Adsorbed layer on the rectangular lattice, with V₁, V₂, V₃, W₁ and W₂

The infinite rectangular lattice consists of the integer points (x, y), with metric R² = x² + 2y². Each site has an occupation n = 0 or 1, and H = Σ V nᵢnⱼ + Σ W nᵢnⱼnₖ, counting each pair once, with couplings labelled by symmetry class. The particles model adatoms on the hollow sites of an fcc(110) face, ignoring any lower symmetry of the substrate. W₁ acts on every image of the right triangle (0,0), (1,0), (0,1) (4 per site). W₂ acts on every image of the straight row (0,0), (1,0), (2,0) (1 per site).

class | R² | example | pairs per site
1 | 1 | (0,0) to (1,0) | 1
2 | 2 | (0,0) to (0,1) | 1
3 | 3 | (0,0) to (1,1) | 2

Bound the least energy per site E₀ at each coverage θ from 0 to 1, for (V₁, V₂, V₃, W₁, W₂) = (3, −1, 1, −1, 1), (10, 2, 1, 1, 1), (12, 1, 3, −3, 6), (3, 3, −1, 1, 1), (8, 2, 5, 1, −2), (−3, 1, 1, 1, 1), (20, 5, 6, 6, 9), (10, 4, 2, 2, −1), (5, −2, 4, 1, 3) and (10, 3, 5, 5, 4).

With spatial averages θ = ⟨n⟩, P = ⟨nᵢnⱼ⟩ and T = ⟨nᵢnⱼnₖ⟩, the energy per site is E = V₁P₁ + V₂P₂ + 2V₃P₃ + 4W₁T₁ + W₂T₂. An inequality that holds in every state of a small cluster can be averaged over all the cluster's symmetry images. That makes it a linear constraint on these moments in any configuration, periodic or not. Below, a, b, c, … are the values on a cluster's sites, in order, and brackets give the classes of their pairs. Coexisting domains of two structures attain the chord between their points (θ, E). Kanamori's method proves a chord to be E₀ by writing E minus the chord as a sum of nonnegative terms.

For (3, −1, 1, −1, 1), E = 3P₁ − P₂ + 2P₃ − 4T₁ + T₂. A search of periodic cells suggests these structures, with moments (θ, P₁, P₂, P₃, T₁, T₂):
I: the empty lattice; (0, 0, 0, 0, 0, 0); E = 0
II: particles only where x ≡ 0 mod 2 (2-site cell); (1/2, 0, 1/2, 0, 0, 0); E = −1/2
III: vacancies only where x ≡ 0 mod 3 (3-site cell); (2/3, 1/3, 2/3, 1/3, 1/3, 0); E = −1/3
IV: the full lattice; (1, 1, 1, 1, 1, 1); E = 1

On the pair a (0,0), b (0,1) [in class 2], L₁ = ⟨b(1−a)⟩ = θ − P₂ ≥ 0.
On the right triangle a (0,0), b (1,0), c (0,1) [bc in class 3; abc in T₁], L₂ = ⟨bc(1−a)⟩ = P₃ − T₁ ≥ 0.
On (0,0), (1,0), (0,1) [ab in class 1; abc in T₁], L₃ = ⟨ab(1−c)⟩ = P₁ − T₁ ≥ 0.
Chord I–II is exact, as E + θ = L₁ + 2L₂ + 2L₃ + P₁ + T₂ ≥ 0.
On (0,0), (1,0) [in class 1], L₄ = ⟨(1−a)(1−b)⟩ = 1 − 2θ + P₁ ≥ 0.
Chord II–III is exact, as E − (θ − 1) = L₁ + 2L₂ + 2L₃ + L₄ + T₂ ≥ 0.
On (0,0), (1,0), (2,0) [ab, bc in class 1; abc in T₂], L₅ = ⟨b(1−a)(1−c)⟩ = θ − 2P₁ + T₂ ≥ 0.
Chord III–IV is exact, as E − (4θ − 3) = L₁ + 2L₂ + 2L₃ + 3L₄ + L₅ ≥ 0.

So at chemical potential μ the ground state has θ = 1/2 for −1 < μ < 1 and θ = 2/3 for 1 < μ < 4. A linear program at fixed θ also bounds E₀, starting from the range that the one-site moment leaves each term alone (Fréchet's inequalities). The table gives its bound at the θ of II and III as larger clusters are admitted, and the worst gap there, relative to the 11/9 by which III beats a random arrangement with the same θ, which has E = 8/9.

θ | 1/2 | 2/3 | gap
each term alone (Fréchet) | −5/2 | −5/3 | 164%
plus L on ≤ 3 sites | −1/2 | −1/3 | 0

For (10, 2, 1, 1, 1), E = 10P₁ + 2P₂ + 2P₃ + 4T₁ + T₂. The candidates are:
I: θ = 0, E = 0
V: particles only where 2x + y ≡ 0 mod 4 (4-site cell); (1/4, 0, 0, 0, 0, 0); E = 0
VI: particles only where x + y ≡ 0 mod 2 (2-site cell); (1/2, 0, 0, 1/2, 0, 0); E = 1
VII: vacancies only where x − y ≡ 0 mod 3 (3-site cell); (2/3, 1/3, 1/3, 1/2, 1/6, 0); E = 17/3
VIII: vacancies only where x + 2y ≡ 0 mod 4 (4-site cell); (3/4, 1/2, 1/2, 1/2, 1/4, 1/4); E = 33/4
IV: θ = 1, E = 19

Chord I–V is exact, as E = 10P₁ + 2P₂ + 2P₃ + 4T₁ + T₂ ≥ 0.
On the rectangle a (0,0), b (1,0), c (0,1), d (1,1) [ab, cd in class 1; ac, bd in 2; ad, bc in 3], the integer N = a+b+c+d has ⟨N⟩ = 4θ and ⟨N²⟩ = 4θ + 4P₁ + 4P₂ + 4P₃, so (N−1)(N−2) ≥ 0 gives L₆ = 1 − 4θ + 2P₁ + 2P₂ + 2P₃ ≥ 0.
Chord V–VI is exact, as E − (4θ − 1) = L₆ + 8P₁ + 4T₁ + T₂ ≥ 0.
On (0,0), (1,0), (0,1) [ac in 2; bc in 3; abc in T₁], L₇ = ⟨c(1−a)(1−b)⟩ = θ − P₂ − P₃ + T₁ ≥ 0.
On the sites of L₆, N = a+b+c+d has ⟨N⟩ = 4θ and ⟨N²⟩ = 4θ + 4P₁ + 4P₂ + 4P₃, so (N−2)(N−3) ≥ 0 gives L₈ = 3 − 8θ + 2P₁ + 2P₂ + 2P₃ ≥ 0.
Chord VI–VII is exact, as E − (28θ − 13) = 4L₄ + 4L₇ + 3L₈ + T₂ ≥ 0.
Chord VII–VIII is exact, as E − (31θ − 15) = 6L₄ + L₅ + 4L₇ + 3L₈ ≥ 0.
On (0,0), (1,1) [in class 3], L₉ = ⟨(1−a)(1−b)⟩ = 1 − 2θ + P₃ ≥ 0.
On the sites of L₁, L₁₀ = ⟨(1−a)(1−b)⟩ = 1 − 2θ + P₂ ≥ 0.
Chord VIII–IV is exact, as E − (43θ − 24) = 12L₄ + L₅ + 4L₇ + 6L₉ + 6L₁₀ ≥ 0.
So θ = 1/4 for 0 < μ < 4, θ = 1/2 for 4 < μ < 28, θ = 2/3 for 28 < μ < 31 and θ = 3/4 for 31 < μ < 43.

For (12, 1, 3, −3, 6), E = 12P₁ + P₂ + 6P₃ − 12T₁ + 6T₂. The candidates are:
I: θ = 0, E = 0
V: θ = 1/4, E = 0
II: θ = 1/2, E = 1/2
III: θ = 2/3, E = 8/3
IV: θ = 1, E = 13

Chord I–V is exact, as E = 6L₂ + 6L₃ + 6P₁ + P₂ + 6T₂ ≥ 0.
Chord V–II is exact, as E − (2θ − 1/2) = 5L₂ + 7L₃ + (1/2)L₆ + 4P₁ + 6T₂ ≥ 0.
On (0,0), (1,0), (0,1) [ab in 1; ac in 2; bc in 3; abc in T₁], L₁₁ = ⟨(1−a)(1−b)(1−c)⟩ = 1 − 3θ + P₁ + P₂ + P₃ − T₁ ≥ 0.
Chord II–III is exact, as E − (13θ − 6) = 5L₂ + 6L₃ + 5L₄ + L₁₁ + 6T₂ ≥ 0.
Chord III–IV is exact, as E − (31θ − 18) = 5L₂ + 6L₃ + 17L₄ + 6L₅ + L₁₁ ≥ 0.
So θ = 1/4 for 0 < μ < 2, θ = 1/2 for 2 < μ < 13 and θ = 2/3 for 13 < μ < 31. At θ = 2/3 the linear program's bound, with Fréchet's inequalities always kept, drops from 8/3 to 2/3 without L₃ and 5/2 without L₁₁. No other single L matters there.

For (3, 3, −1, 1, 1), E = 3P₁ + 3P₂ − 2P₃ + 4T₁ + T₂. The candidates are:
I: θ = 0, E = 0
VI: θ = 1/2, E = −1
VII: θ = 2/3, E = 5/3
VIII: θ = 3/4, E = 13/4
IV: θ = 1, E = 9

Chord I–VI is exact, as E + 2θ = 2L₇ + 3P₁ + 5P₂ + 2T₁ + T₂ ≥ 0.
Chord VI–VII is exact, as E − (16θ − 9) = L₄ + 4L₇ + L₈ + 5L₁₀ + T₂ ≥ 0.
Chord VII–VIII is exact, as E − (19θ − 11) = 3L₄ + L₅ + 4L₇ + L₈ + 5L₁₀ ≥ 0.
Chord VIII–IV is exact, as E − (23θ − 14) = 5L₄ + L₅ + 4L₇ + 2L₉ + 7L₁₀ ≥ 0.
So θ = 1/2 for −2 < μ < 16, θ = 2/3 for 16 < μ < 19 and θ = 3/4 for 19 < μ < 23.

For (8, 2, 5, 1, −2), E = 8P₁ + 2P₂ + 10P₃ + 4T₁ − 2T₂. The candidates are:
I: θ = 0, E = 0
V: θ = 1/4, E = 0
II: θ = 1/2, E = 1
IX: vacancies only where 2x + y ≡ 0 mod 4 (4-site cell); (3/4, 1/2, 1/2, 1/2, 1/4, 1/2); E = 10
IV: θ = 1, E = 22

On the sites of L₅, ⟨ab(1−c) + bc(1−a)⟩ = 2P₁ − 2T₂, so L₁₂ = P₁ − T₂ ≥ 0.
Chord I–V is exact, as E = 2L₁₂ + 6P₁ + 2P₂ + 10P₃ + 4T₁ ≥ 0.
Chord V–II is exact, as E − (4θ − 1) = L₆ + 2L₁₂ + 4P₁ + 8P₃ + 4T₁ ≥ 0.
Chord II–IX is exact, as E − (36θ − 17) = 4L₇ + 3L₈ + 8L₉ + 2L₁₂ ≥ 0.
Chord IX–IV is exact, as E − (48θ − 26) = 6L₄ + 4L₇ + 14L₉ + 6L₁₀ + 2L₁₂ ≥ 0.
So θ = 1/4 for 0 < μ < 4, θ = 1/2 for 4 < μ < 36 and θ = 3/4 for 36 < μ < 48. At θ = 1/2 the linear program's bound drops from 1 to 0 without L₁₂. No other single L matters there.

For (−3, 1, 1, 1, 1), E = −3P₁ + P₂ + 2P₃ + 4T₁ + T₂. The candidates are:
I: θ = 0, E = 0
X: particles only where y ≡ 0 mod 2 (2-site cell); (1/2, 1/2, 0, 0, 0, 1/2); E = −1
VIII: θ = 3/4, E = 5/4
IV: θ = 1, E = 5

Chord I–X is exact, as E + 2θ = 2L₅ + L₁₂ + P₂ + 2P₃ + 4T₁ ≥ 0.
On (0,0), (1,0), (0,1) [ab in 1; ac in 2; abc in T₁], L₁₃ = ⟨a(1−b)(1−c)⟩ = θ − P₁ − P₂ + T₁ ≥ 0.
On (0,0), (1,0), (0,1) [ab in 1; bc in 3; abc in T₁], L₁₄ = ⟨b(1−a)(1−c)⟩ = θ − P₁ − P₃ + T₁ ≥ 0.
Chord X–VIII is exact, as E − (9θ − 11/2) = L₅ + (3/2)L₈ + L₁₀ + 3L₁₃ + L₁₄ ≥ 0.
Chord VIII–IV is exact, as E − (15θ − 10) = L₅ + 3L₇ + 5L₉ + 5L₁₀ + L₁₃ ≥ 0.
So θ = 1/2 for −2 < μ < 9 and θ = 3/4 for 9 < μ < 15. At θ = 1/2 the linear program's bound drops from −1 to −3/2 without L₅. No other single L matters there.

For (20, 5, 6, 6, 9), E = 20P₁ + 5P₂ + 12P₃ + 24T₁ + 9T₂. The candidates are:
I: θ = 0, E = 0
V: θ = 1/4, E = 0
II: θ = 1/2, E = 5/2
VII: θ = 2/3, E = 55/3
VIII: θ = 3/4, E = 107/4
IV: θ = 1, E = 70

Chord I–V is exact, as E = 20P₁ + 5P₂ + 12P₃ + 24T₁ + 9T₂ ≥ 0.
Chord V–II is exact, as E − (10θ − 5/2) = (5/2)L₆ + 15P₁ + 7P₃ + 24T₁ + 9T₂ ≥ 0.
On a (−1,0), b (0,0), c (1,0), d (0,1) [ab, bc in 1; bd in 2; abc in T₂; abd, bcd in T₁], L₁₅ = ⟨abcd + b(1−a)(1−c)(1−d)⟩ = θ − 2P₁ − P₂ + 2T₁ + T₂ ≥ 0.
Chord II–VII is exact, as E − (95θ − 45) = 12L₄ + 10L₇ + 11L₈ + 7L₁₅ + 2T₂ ≥ 0.
Chord VII–VIII is exact, as E − (101θ − 49) = 16L₄ + 2L₅ + 10L₇ + 11L₈ + 7L₁₅ ≥ 0.
Chord VIII–IV is exact, as E − (173θ − 103) = 38L₄ + 9L₅ + 24L₇ + 36L₉ + 29L₁₀ ≥ 0.
So θ = 1/4 for 0 < μ < 10, θ = 1/2 for 10 < μ < 95, θ = 2/3 for 95 < μ < 101 and θ = 3/4 for 101 < μ < 173.

For (10, 4, 2, 2, −1), E = 10P₁ + 4P₂ + 4P₃ + 8T₁ − T₂. The candidates are:
I: θ = 0, E = 0
V: θ = 1/4, E = 0
VI: θ = 1/2, E = 2
IX: θ = 3/4, E = 21/2
IV: θ = 1, E = 25

Chord I–V is exact, as E = L₁₂ + 9P₁ + 4P₂ + 4P₃ + 8T₁ ≥ 0.
Chord V–VI is exact, as E − (8θ − 2) = 2L₆ + L₁₂ + 5P₁ + 8T₁ ≥ 0.
On the rectangle a (0,0), b (1,0), c (0,1), d (1,1), add these lines, whose means follow the arrows:
  a + b + c + d → 4θ
  −2(ab + cd) → −4P₁
  −2(ac + bd) → −4P₂
  −2(ad + bc) → −4P₃
  3(abc + abd + acd + bcd) → 12T₁
Over 2⁴ states the least sum is 0, so L₁₆ = θ − P₁ − P₂ − P₃ + 3T₁ ≥ 0.
Chord VI–IX is exact, as E − (34θ − 15) = 5L₇ + 5L₈ + L₁₂ + L₁₆ ≥ 0.
Chord IX–IV is exact, as E − (58θ − 33) = 9L₄ + 8L₇ + 12L₉ + 12L₁₀ + L₁₂ ≥ 0.
So θ = 1/4 for 0 < μ < 8, θ = 1/2 for 8 < μ < 34 and θ = 3/4 for 34 < μ < 58. At θ = 1/2 the linear program's bound drops from 2 to 3/2 without L₁₂. No other single L matters there.

For (5, −2, 4, 1, 3), E = 5P₁ − 2P₂ + 8P₃ + 4T₁ + 3T₂. The candidates are:
I: θ = 0, E = 0
II: θ = 1/2, E = −1
III: θ = 2/3, E = 13/3
VIII: θ = 3/4, E = 29/4
IV: θ = 1, E = 18

Chord I–II is exact, as E + 2θ = 2L₁ + 5P₁ + 8P₃ + 4T₁ + 3T₂ ≥ 0.
Chord II–III is exact, as E − (32θ − 17) = 9L₄ + 8L₉ + 2L₁₅ + T₂ ≥ 0.
Chord III–VIII is exact, as E − (35θ − 19) = 11L₄ + L₅ + 8L₉ + 2L₁₅ ≥ 0.
Chord VIII–IV is exact, as E − (43θ − 25) = 11L₄ + 3L₅ + 4L₇ + 12L₉ + 2L₁₀ ≥ 0.
So θ = 1/2 for −2 < μ < 32, θ = 2/3 for 32 < μ < 35 and θ = 3/4 for 35 < μ < 43.

For (10, 3, 5, 5, 4), E = 10P₁ + 3P₂ + 10P₃ + 20T₁ + 4T₂. The candidates are:
I: θ = 0, E = 0
V: θ = 1/4, E = 0
II: θ = 1/2, E = 3/2
VIII: θ = 3/4, E = 35/2
IV: θ = 1, E = 47

Chord I–V is exact, as E = 10P₁ + 3P₂ + 10P₃ + 20T₁ + 4T₂ ≥ 0.
Chord V–II is exact, as E − (6θ − 3/2) = (3/2)L₆ + 7P₁ + 7P₃ + 20T₁ + 4T₂ ≥ 0.
Chord II–VIII is exact, as E − (64θ − 61/2) = 2L₄ + 9L₇ + (19/2)L₈ + 3L₁₃ + 4L₁₅ ≥ 0.
Chord VIII–IV is exact, as E − (118θ − 71) = 18L₄ + 4L₅ + 20L₇ + 30L₉ + 23L₁₀ ≥ 0.
So θ = 1/4 for 0 < μ < 6, θ = 1/2 for 6 < μ < 64 and θ = 3/4 for 64 < μ < 118.

The searches whose results were kept took 0.7 s.